BC₂¹⁶⁺ as a scalene triangle: a lower bound from the local energy, built term by term

An electron moves around these fixed nuclei, with positions (x, y, z) in bohr:
  1: charge 5 at (0.02, −0.09, 0)
  2: charge 6 at (0.18, 0.03, 0)
  3: charge 6 at (−0.18, 0.03, 0)
E is the ground-state energy. In atomic units, without the constant repulsion between the nuclei, H = −∇²/2 + V, where V is the sum over the nuclei of −(charge)/(distance from the nucleus). Write Δ for ∇².
A variational calculation with many Gaussians gives E ≈ −65.830 (computed). The task is to prove a lower bound without a basis set.

Terms that are alike share a coefficient, and are written as sums:
  Σ is over all the nuclei
  Σ_A is over nucleus 1
  Σ_B is over nucleus 2
  Σ_C is over nucleus 3
  Σ_K is over the pair (1, 2), 0.20 apart
  Σ_L is over the pair (1, 3), 0.23 apart
  Σ_M is over the pair (2, 3), 0.36 apart
  Σ_T is over the triple (1, 2, 3)
Inside a sum, a, b and d are the electron's distances from the first, second and third nucleus. So |∇a| = 1 and Δa = 2/a, and c = ∇a·∇b is the cosine of the angle between the directions to the two nuclei. Also r² = x² + y² + z².

The local energy of φ = exp(−S) is
  W = Hφ/φ = V + ΔS/2 − |∇S|²/2.
For any state ψ, integration by parts gives ⟨ψ|H − W|ψ⟩ = ∫|∇ψ − ψ∇φ/φ|²/2 ≥ 0, so E ≥ inf W (Barta's inequality). Here S must be finite inside the region. It may have cusps, but no kink across a surface, which would add a delta function to W. W is concave in the coefficients of S, so optimizing them is a convex problem with one constraint for each configuration, and only a few constraints are active. Adding a multiple of f to S changes W at the rate Δf/2 − ∇S·∇f. It can raise the best bound by at most its coefficient times the sum of these rates, weighted by the active constraints' Lagrange multipliers. Limits are for ε → 0⁺. Where W diverges, the constraint is that its leading coefficient is not negative, and the rates are those of that coefficient. The rates use the printed coefficients. Multipliers and optimized values are only computed. The multipliers add up to 1, apart from those where W diverges, and negligible ones are left out. “Proved” means that W ≥ the bound was verified for all configurations by interval arithmetic on boxes, with 1/r as a coordinate far away, and with each pole bounded through its coefficient. Proved bounds are rounded down, and the gaps and their percentages come from the bounds and E as printed.

Start with S = α Σ_A(a) + β Σ_B(a) + γ Σ_C(a), a product of orbitals on all the nuclei. W's poles at the nuclei must not be negative, so α ≥ 5, β ≥ 6 and γ ≥ 6. But far away all the ∇a are parallel, so |∇S|² tends to at least 289, and the best bound is only −289/2. S needs each cusp only near its own nucleus.

Each new term comes from a scan of simple ones, with additive constants sized from the variational calculation. Every candidate in turn is added, with all the coefficients roughly optimized, and one is picked by how close its bound comes to the computed E, with a penalty for a long formula. The other candidates shown are sampled afterwards, favouring those that gain, but leaving out any that beat it or nearly tie. Pairs of the candidates shown are tried too, though some may be skipped. A pair is kept only if it looks clearly better than those tried that include the term picked and have no tiny coefficient. The search also tries dropping a term that it added earlier, or changing any additive constant in it. These tries are reported only when they are adopted.

Round 1. About 310 candidates are tried for a term δf, including these:
  f = Σ_L((a − b)⁴), Δf = Σ_L(8(a − b)³/a − 8(a − b)³/b + 24(1 − c)(a − b)²).
  f = 1/(0.03 + r²), Δf = 8r²/(0.03 + r²)³ − 6/(0.03 + r²)².
  f = xy/(0.01 + r²)², Δf = 24r²xy/(0.01 + r²)⁴ − 28xy/(0.01 + r²)³.
  f = Σ_M(ln(a + b)), Δf = Σ_M(2/(a(a + b)) + 2/(b(a + b)) − 2(1 + c)/(a + b)²).
  f = ln(Σ(exp(−6a))), for which, with m for the sum, ∇m = Σ((−6 exp(−6a))∇a), Δm = Σ((36 − 12/a) exp(−6a)) and Δf = Δm/m − |∇m|²/m².
  f = y/(0.03 + r²)², Δf = 24r²y/(0.03 + r²)⁴ − 20y/(0.03 + r²)³.
With all the coefficients optimized again:
  f | best δ | bound
  Σ_L((a − b)⁴) | −53 | −106.0
  1/(0.03 + r²) | no gain (meaning under about 1% of what is left to gain)
  xy/(0.01 + r²)² | no gain
  Σ_M(ln(a + b)) | 0.12 | −139.8
  ln(Σ(exp(−6a))) | −1.2 | −68.0
  y/(0.03 + r²)² | no gain
Keep ln(Σ(exp(−6a))), so that S = α Σ_A(a) + β Σ_B(a) + γ Σ_C(a) + δ ln(Σ(exp(−6a))).
With δ = −1.19, γ = 0.9, β = 1.2 and α = 0.8, E ≥ −68.1 is proved, which leaves a gap of 2.3 to the computed E.
At the optimum, the active constraints are:
  (1) (0.04, −0.043, 0.124), 0.13 from nucleus 1: multiplier 0.62
  (2) (0.17, −0.11, 0), 0.14 from nucleus 2: multiplier 0.25
  (3) (−0.23, 0.03, 0), 0.050 from nucleus 3: multiplier 0.12
  (4) (0.24, 0.01, 0), 0.063 from nucleus 2: multiplier 0.01

Round 2. About 250 candidates are tried for a term ηf, including these:
  f = y/(0.1 + r²)², Δf = 24r²y/(0.1 + r²)⁴ − 20y/(0.1 + r²)³.
  f = Σ_M(1/(a + b)), Δf = Σ_M(−2/(a(a + b)²) − 2/(b(a + b)²) + 4(1 + c)/(a + b)³).
  f = z²/√(0.01 + r²), Δf = −7z²/((0.01 + r²)√(0.01 + r²)) + 3r²z²/((0.01 + r²)²√(0.01 + r²)) + 2/√(0.01 + r²).
  f = Σ_T(abd/(a + b + d)²).
  f = Σ_M(ab/(0.5 + a + b)), Δf = Σ_M(2a/(b(0.5 + a + b)) + 2b/(a(0.5 + a + b)) + 2c/(0.5 + a + b) − 2a(2 + c)/(0.5 + a + b)² − 2b(2 + c)/(0.5 + a + b)² + 4ab(1 + c)/(0.5 + a + b)³).
  f = ln(Σ(1/(0.2 + a²))), for which, with m for the sum, ∇m = Σ((−2a/(0.2 + a²)²)∇a), Δm = Σ(8a²/(0.2 + a²)³ − 6/(0.2 + a²)²) and Δf = Δm/m − |∇m|²/m².
  f = Σ_M(ab/(a + b)), Δf = Σ_M(2a/(b(a + b)) + 2b/(a(a + b)) + 2c/(a + b) − 2a(2 + c)/(a + b)² − 2b(2 + c)/(a + b)² + 4ab(1 + c)/(a + b)³).
With all the coefficients optimized again:
  f | rates at (1), (2), (3), (4) | weighted sum | best η | bound
  y/(0.1 + r²)² | 150, 300, −11, 48 | 170 | 0.0022 | −67.72
  Σ_M(1/(a + b)) | 13, 27, 28, 38 | 19 | 0.030 | −67.51
  z²/√(0.01 + r²) | −9.6, 4.4, 4.0, 3.8 | −4.3 | −0.036 | −67.88
  Σ_T(abd/(a + b + d)²) | −0.35, −0.20, 1.4, 0.67 | −0.092 | −1.8 | −67.86
  Σ_M(ab/(0.5 + a + b)) | −0.36, 0.023, 4.0, 2.4 | 0.29 | 1.3 | −67.83
  ln(Σ(1/(0.2 + a²))) | −3.0, −1.5, 3.1, 2.1 | −1.8 | −0.70 | −67.07
  Σ_M(ab/(a + b)) | −1.1, −0.24, 6.7, 3.6 | 0.098 | no gain
Keep ln(Σ(1/(0.2 + a²))), so that S = α Σ_A(a) + β Σ_B(a) + γ Σ_C(a) + δ ln(Σ(exp(−6a))) + η ln(Σ(1/(0.2 + a²))).
With η = −0.7, δ = −1.24, γ = 0.54, β = 0.77 and α = 0.25, E ≥ −67.1 is proved, which leaves a gap of 1.3.
At the optimum, the active constraints are:
  (1) (0.046, −0.063, 0.108), 0.11 from nucleus 1: multiplier 0.624
  (2) (0.02, −0.07, 0.23), 0.23 from nucleus 1: multiplier 0.35
  (3) (0.197, 0.028, 0), 0.017 from nucleus 2: multiplier 0.02
  (4) (−0.184, 0.03, 0), 0.0040 from nucleus 3: multiplier 0.006

Round 3. About 240 candidates are tried for a term ζf, including these:
  f = Σ_L(1/(a + b)), Δf = Σ_L(−2/(a(a + b)²) − 2/(b(a + b)²) + 4(1 + c)/(a + b)³).
  f = Σ_M(1/(0.1 + ab)), Δf = Σ_M(−2a/(b(0.1 + ab)²) − 2b/(a(0.1 + ab)²) − 2c/(0.1 + ab)² + 2a²/(0.1 + ab)³ + 2b²/(0.1 + ab)³ + 4abc/(0.1 + ab)³).
  f = ln(0.03 + r²), Δf = 6/(0.03 + r²) − 4r²/(0.03 + r²)².
  f = Σ_M((a − b)⁴), Δf = Σ_M(8(a − b)³/a − 8(a − b)³/b + 24(1 − c)(a − b)²).
One more from the sample is left out, because its weighted sum of rates is unreliable.
With all the coefficients optimized again:
  f | rates at (1), (2), (3), (4) | weighted sum | best ζ | bound
  Σ_L(1/(a + b)) | 38, 46, 47, −3800 | 18 | 0.0033 | −67.03
  Σ_M(1/(0.1 + ab)) | 22, 88, −1600, −8500 | −38 | −0.016 | −66.77
  ln(0.03 + r²) | 11, −29, −27, −25 | −4.0 | −0.018 | −67.03
  Σ_M((a − b)⁴) | 0.071, 0.0044, −10, −46 | −0.43 | −1.9 | −66.66
Keep Σ_M((a − b)⁴), so that S = α Σ_A(a) + β Σ_B(a) + γ Σ_C(a) + δ ln(Σ(exp(−6a))) + η ln(Σ(1/(0.2 + a²))) + ζ Σ_M((a − b)⁴).
With ζ = −2, η = −0.74, δ = −1.16, γ = 0.53, β = 0.86 and α = 0.54, E ≥ −66.68 is proved, which leaves a gap of 0.85.
At the optimum, the active constraints are:
  (1) (0.13, −0.04, 0.09), 0.12 from nucleus 2: multiplier 0.52
  (2) (0.05, −0.05, 0.27), 0.27 from nucleus 1: multiplier 0.3
  (3) (−0.1, −0.12, 0), 0.12 from nucleus 1: multiplier 0.13
  (4) (0.01, −0.13, 0), 0.041 from nucleus 1: multiplier 0.03
  (5) (−0.178, 0.043, 0), 0.013 from nucleus 3: multiplier 0.02

Round 4. About 230 candidates are tried for a term κf, including these:
  f = ln(Σ(a)), for which, with m for the sum, ∇m = Σ((1)∇a), Δm = Σ(2/a) and Δf = Δm/m − |∇m|²/m².
  f = Σ_M(ln(a² + b²)), Δf = Σ_M(12/(a² + b²) − 4a²/(a² + b²)² − 4b²/(a² + b²)² − 8abc/(a² + b²)²).
  f = Σ_M((a − b)²/(a + b)²), Δf = Σ_M(4(a − b)/(a(a + b)²) − 4(a − b)/(b(a + b)²) + 4(1 − c)/(a + b)² − 4(a − b)²/(a(a + b)³) − 4(a − b)²/(b(a + b)³) + 12(1 + c)(a − b)²/(a + b)⁴).
  f = x²y²/(0.1 + r²)², Δf = 2x²/(0.1 + r²)² + 2y²/(0.1 + r²)² − 44x²y²/(0.1 + r²)³ + 24r²x²y²/(0.1 + r²)⁴.
  f = ln(Σ_A(exp(−8a)) + Σ_B(exp(−8a)) + 30 Σ_C(exp(−8a))).
  f = ln(Σ_A(exp(−5a)) + 0.03 Σ_B(exp(−5a)) + Σ_C(exp(−5a))).
  f = Σ_L((a − b)⁴).
With all the coefficients optimized again:
  f | rates at (1), (2), (3), (4), (5) | weighted sum | best κ | bound
  ln(Σ(a)) | 1.0, −19, −1.7, 16, 100 | −2.9 | −0.099 | −66.45
  Σ_M(ln(a² + b²)) | 0.99, −32, −7.0, −7.6, 14 | −9.9 | −0.027 | −66.48
  Σ_M((a − b)²/(a + b)²) | 3.3, 2.8, 2.4, 9.9, −620 | −9.2 | −0.023 | −66.55
  x²y²/(0.1 + r²)² | 0.73, 0.14, −1.2, 1.2, 0.30 | 0.31 | 0.048 | −66.65
  ln(Σ_A(exp(−8a)) + Σ_B(exp(−8a)) + 30 Σ_C(exp(−8a))) | 12, 40, −22, −11, −550 | 4.1 | 0.051 | −66.60
  ln(Σ_A(exp(−5a)) + 0.03 Σ_B(exp(−5a)) + Σ_C(exp(−5a))) | −2.9, 27, −6.6, −56, −260 | −1.1 | −0.025 | −66.63
  Σ_L((a − b)⁴) | 0.013, 0.024, 0.032, −0.28, −2.9 | −0.048 | −0.63 | −66.64
Keep ln(Σ(a)), so that S = α Σ_A(a) + β Σ_B(a) + γ Σ_C(a) + δ ln(Σ(exp(−6a))) + η ln(Σ(1/(0.2 + a²))) + ζ Σ_M((a − b)⁴) + κ ln(Σ(a)).
With κ = −0.1, ζ = −1.8, η = −0.44, δ = −1.12, γ = 0.92, β = 1.24 and α = 0.954, E ≥ −66.48 is proved, which leaves a gap of 0.65.
At the optimum, the active constraints are:
  (1) (−0.16, −0.22, 0), 0.22 from nucleus 1: multiplier 0.47
  (2) (0.13, −0.05, 0.08), 0.12 from nucleus 2: multiplier 0.35
  (3) (0.08, −0.01, 0), 0.10 from nucleus 1: multiplier 0.14
  (4) (−0.19, 0.05, 0), 0.022 from nucleus 3: multiplier 0.04

Round 5. About 230 candidates are tried for a term νf, including these:
  f = Σ_L((a − b)²/(a + b)²), Δf = Σ_L(4(a − b)/(a(a + b)²) − 4(a − b)/(b(a + b)²) + 4(1 − c)/(a + b)² − 4(a − b)²/(a(a + b)³) − 4(a − b)²/(b(a + b)³) + 12(1 + c)(a − b)²/(a + b)⁴).
  f = Σ_K((a − b)²/(a + b)²), Δf = Σ_K(4(a − b)/(a(a + b)²) − 4(a − b)/(b(a + b)²) + 4(1 − c)/(a + b)² − 4(a − b)²/(a(a + b)³) − 4(a − b)²/(b(a + b)³) + 12(1 + c)(a − b)²/(a + b)⁴).
  f = x/(0.1 + r²), Δf = 8r²x/(0.1 + r²)³ − 10x/(0.1 + r²)².
  f = ln(Σ_A(exp(−12a)) + 30 Σ_B(exp(−12a)) + Σ_C(exp(−12a))).
With all the coefficients optimized again:
  f | rates at (1), (2), (3), (4) | weighted sum | best ν | bound
  Σ_L((a − b)²/(a + b)²) | 4.8, 2.3, −4.9, −300 | −9.6 | −0.0035 | −66.43
  Σ_K((a − b)²/(a + b)²) | 3.8, 31, 86, 3.4 | 25 | 0.0043 | −66.39
  x/(0.1 + r²) | 20, −42, −38, 53 | −8.5 | −0.0064 | −66.41
  ln(Σ_A(exp(−12a)) + 30 Σ_B(exp(−12a)) + Σ_C(exp(−12a))) | 72, −46, −110, −250 | −7.7 | −0.014 | −66.33
Keep ln(Σ_A(exp(−12a)) + 30 Σ_B(exp(−12a)) + Σ_C(exp(−12a))), so that S = α Σ_A(a) + β Σ_B(a) + γ Σ_C(a) + δ ln(Σ(exp(−6a))) + η ln(Σ(1/(0.2 + a²))) + ζ Σ_M((a − b)⁴) + κ ln(Σ(a)) + ν ln(Σ_A(exp(−12a)) + 30 Σ_B(exp(−12a)) + Σ_C(exp(−12a))).
With ν = −0.014, κ = −0.08, ζ = −1.5, η = −0.5, δ = −1.11, γ = 0.86, β = 1.045 and α = 0.89, E ≥ −66.35 is proved, which leaves a gap of 0.52.

So far, S = 0.89 Σ_A(a) + 1.045 Σ_B(a) + 0.86 Σ_C(a) − 1.11 ln(Σ(exp(−6a))) − 0.5 ln(Σ(1/(0.2 + a²))) − 1.5 Σ_M((a − b)⁴) − 0.08 ln(Σ(a)) − 0.014 ln(Σ_A(exp(−12a)) + 30 Σ_B(exp(−12a)) + Σ_C(exp(−12a)))
gives E ≥ −66.35. The gap is 0.79% of the binding energy, −E.

The search went further. Those steps are left out, as each gained little or was not proved, but they did lead to a better bound. The best one proved is E ≥ −66.28, which leaves a gap of 0.45, and comes from
  S = 1.302 Σ_A(a) + 0.968 Σ_B(a) + 0.773 Σ_C(a) − 1.132 ln(Σ(exp(−6a))) − 0.46 ln(Σ(1/(0.2 + a²))) − 1.3 Σ_M((a − b)⁴) − 0.05 ln(Σ(a)) − 0.013 ln(Σ_A(exp(−12a)) + 30 Σ_B(exp(−12a)) + Σ_C(exp(−12a))) − 0.3 Σ_A(ln(0.5 + a)).